Cutting a 12-site piece of the triangular lattice into fragments: lower bounds in the Hubbard model

The sites, with one orbital each, lie on a triangular grid:

         1
   2   3
 4   5   6   7
       8   9  10  11
                12

The 19 nearest-neighbour bonds are 2–3, 4–5–6–7, 8–9–10–11–12, 1–3, 2–4, 2–5, 3–5, 3–6, 5–8, 6–8, 6–9, 7–9, 7–10 and 10–12. The Hamiltonian is H = −t Σ hᵢⱼ + U Σ nᵢ↑nᵢ↓, where hᵢⱼ = Σσ (c†ᵢσ cⱼσ + h.c.) hops along a bond. Here t = −1 and U = 12, so energies are in units of |t|.

We bound E₀, the lowest energy of this finite lattice model with 10 electrons, using interacting pieces of at most six sites.

Bounds are rounded outwards (lower ones down, upper ones up, after a tiny safety margin that can shift even round values), unless marked “about”. Gaps and percentages come from the printed numbers.

From above, the best determinant found, with Sᶻ = 3, gives −6.498 and a Lanczos vector of spin 0 over 627,264 determinants gives E₀ ≤ −7.569, with a hopping energy of −9.13. For a lower bound, put xᵢ = nᵢ − 1 and qᵢ = xᵢ²/2. Since Σxᵢ = −2, the on-site terms equal 12Σqᵢ − 12, and any multiple μ(Σxᵢ + 2) can be subtracted. If H is cut into pieces, E₀ is at least the sum of their lowest eigenvalues, each taken over all electron numbers N and spins S (Anderson's bound).

Start with the bonds. Each term is shared equally among those of the 19 pieces that contain it. Here μ = −5.4, which leaves a constant of −1.2. Like pieces share a row.

piece | how many | N, S | energy ≥
h₁₃ + 12q₁ + 3q₃ + 5.4x₁ + 1.35x₃ | 1 | 2, 0 | −0.652
h₂₃ + 4q₂ + 3q₃ + 1.8x₂ + 1.35x₃ | 4 | 2, 0 | −0.916
h₂₄ + 4q₂ + 6q₄ + 1.8x₂ + 2.7x₄ | 1 | 1, 1/2 | −0.752
h₂₅ + 4q₂ + 2.4q₅ + 1.8x₂ + 1.08x₅ | 4 | 2, 0 | −0.985
h₃₅ + 3q₃ + 2.4q₅ + 1.35x₃ + 1.08x₅ | 3 | 2, 0 | −1.068
h₄₅ + 6q₄ + 2.4q₅ + 2.7x₄ + 1.08x₅ | 1 | 2, 0 | −0.878
h₅₆ + 2.4(q₅ + q₆) + 1.08(x₅ + x₆) | 1 | 2, 0 | −1.133
h₉,₁₀ + 3(q₉ + q₁₀) + 1.35(x₉ + x₁₀) | 1 | 2, 0 | −1.001
h₁₀,₁₁ + 3q₁₀ + 6q₁₁ + 1.35x₁₀ + 2.7x₁₁ | 2 | 2, 0 | −0.807
h₁₁,₁₂ + 6(q₁₁ + q₁₂) + 2.7(x₁₁ + x₁₂) | 1 | 1, 1/2 | −0.701

So E₀ ≥ −1.2 − 0.652 − 4×0.916 − 0.752 − 4×0.985 − 3×1.068 − 0.878 − 1.133 − 1.001 − 2×0.807 − 0.701 = −18.739. The pieces' ground states disagree: ⟨q₁₁⟩ is 0.074 in {10, 11} but 0.250 in {11, 12} (the symmetry-averaged trial state has 0.083). Moving a little of a term to the piece where it contributes the higher energy raises the sum.

The next table tunes the shares, then adds a free-electron piece that spans the whole graph (its minimum is −Σ|one-electron levels|), and then lets overlapping pieces trade terms Sᵢ·Sⱼ, xᵢxⱼ and longer hops that cancel in the sum. Each entry has its own tuned μ. A piece that lies inside a larger one is dropped. A linking piece is a bond that those rings miss, with its neighbours if that makes at most six.

pieces | how many | sites in each | equal | tuned | free piece | trades | gap/hopping energy | seconds
bonds | 19 | 2 | −18.70 | −18.29 | −13.21 | −13.21 | 62% | 1.2
stars (a site and its neighbours) | 5 | 5–6 | −9.17 | −8.50 | −8.50 | −8.39 | 9.0% | 10
connected triples | 34 | 3 | −13.45 | −9.85 | −9.85 | −9.80 | 24% | 16
connected sets of four | 59 | 4 | −12.43 | −9.07 | −9.07 | −8.87 | 14% | 99
fused triangles (joined in pairs where they share a bond) with linking pieces | 7 | 3–5 | −9.52 | −9.03 | −9.03 | −8.84 | 14% | 2.3

For the stars, the three steps remove 42%, 0% and 7% of the equal shares' gap. Without the free piece, the tuned bonds do worse than simply dropping U, which gives about −15.79.

Here is a whole certificate on the stars, with the shares from the column “tuned” rounded. Here μ = −4.25, which leaves a constant of −3.5. A piece's slack is its mean in the trial state less its bound.

piece | copies | N, S | energy ≥ | slack
h₁₃ + 0.5h₂₃ + 0.1h₂₅ + 0.15h₃₅ + 0.35h₃₆ + 0.05h₅₆ + 12q₁ + 3.35q₂ + 8.5q₃ + 0.6q₅ + 1.2q₆ + 4.25x₁ + 1.3x₂ + 3.25x₃ + 0.15x₅ + 0.35x₆ | 1 | 5, 1/2 | −0.559 | 0.094
0.5h₂₃ + h₂₄ + h₄₅ + 0.9h₂₅ + 0.6h₃₅ + 0.35h₃₆ + 0.45h₅₆ + 0.4h₅₈ + 0.2h₆₈ + 8.65q₂ + 3q₃ + 12q₄ + 8.8q₅ + 1.8q₆ + 1.55q₈ + 2.95x₂ + 0.7x₃ + 4.25x₄ + 3.05x₅ + 0.55x₆ + 0.5x₈ | 1 | 5, 1/2 | −1.287 | 0.196
0.25h₃₅ + 0.3h₃₆ + 0.5(h₅₆ + h₆₉) + 0.6h₅₈ + 0.45h₆₇ + 0.65(h₆₈ + h₈₉) + 0.35h₇₉ + 0.5q₃ + 2.6q₅ + 6.3q₆ + 3.2q₇ + 8.5q₈ + 4.6q₉ + 0.3x₃ + 1.05x₅ + 2.6x₆ + 1.4x₇ + 3.1x₈ + 1.85x₉ | 1 | 5, 1/2 | −1.383 | 0.311
0.55h₆₇ + 0.15h₆₈ + 0.5h₆₉ + 0.65(h₇₉ + h₉,₁₀) + 0.85h₇,₁₀ + 0.35h₈₉ + 2.7q₆ + 8.75q₇ + 1.95q₈ + 6.9q₉ + 3.75q₁₀ + 0.75x₆ + 2.85x₇ + 0.65x₈ + 2.45x₉ + 1.2x₁₀ | 1 | 4, 0 | −0.984 | 0.277
0.15h₇,₁₀ + 0.35h₉,₁₀ + h₁₀,₁₁ + h₁₀,₁₂ + h₁₁,₁₂ + 0.05q₇ + 0.5q₉ + 8.25q₁₀ + 12(q₁₁ + q₁₂) − 0.05x₉ + 3.05x₁₀ + 4.25(x₁₁ + x₁₂) | 1 | 5, 3/2 | −0.820 | 0.086

So E₀ ≥ −3.5 − 0.559 − 1.287 − 1.383 − 0.984 − 0.820 = −8.533. The slacks add up to 0.964, which is this certificate's gap, and 32% of that lies in the piece on {3, 5, 6, 7, 8, 9}. The best entry in the table of all the cuts gives −8.39 ≤ E₀ ≤ −7.569.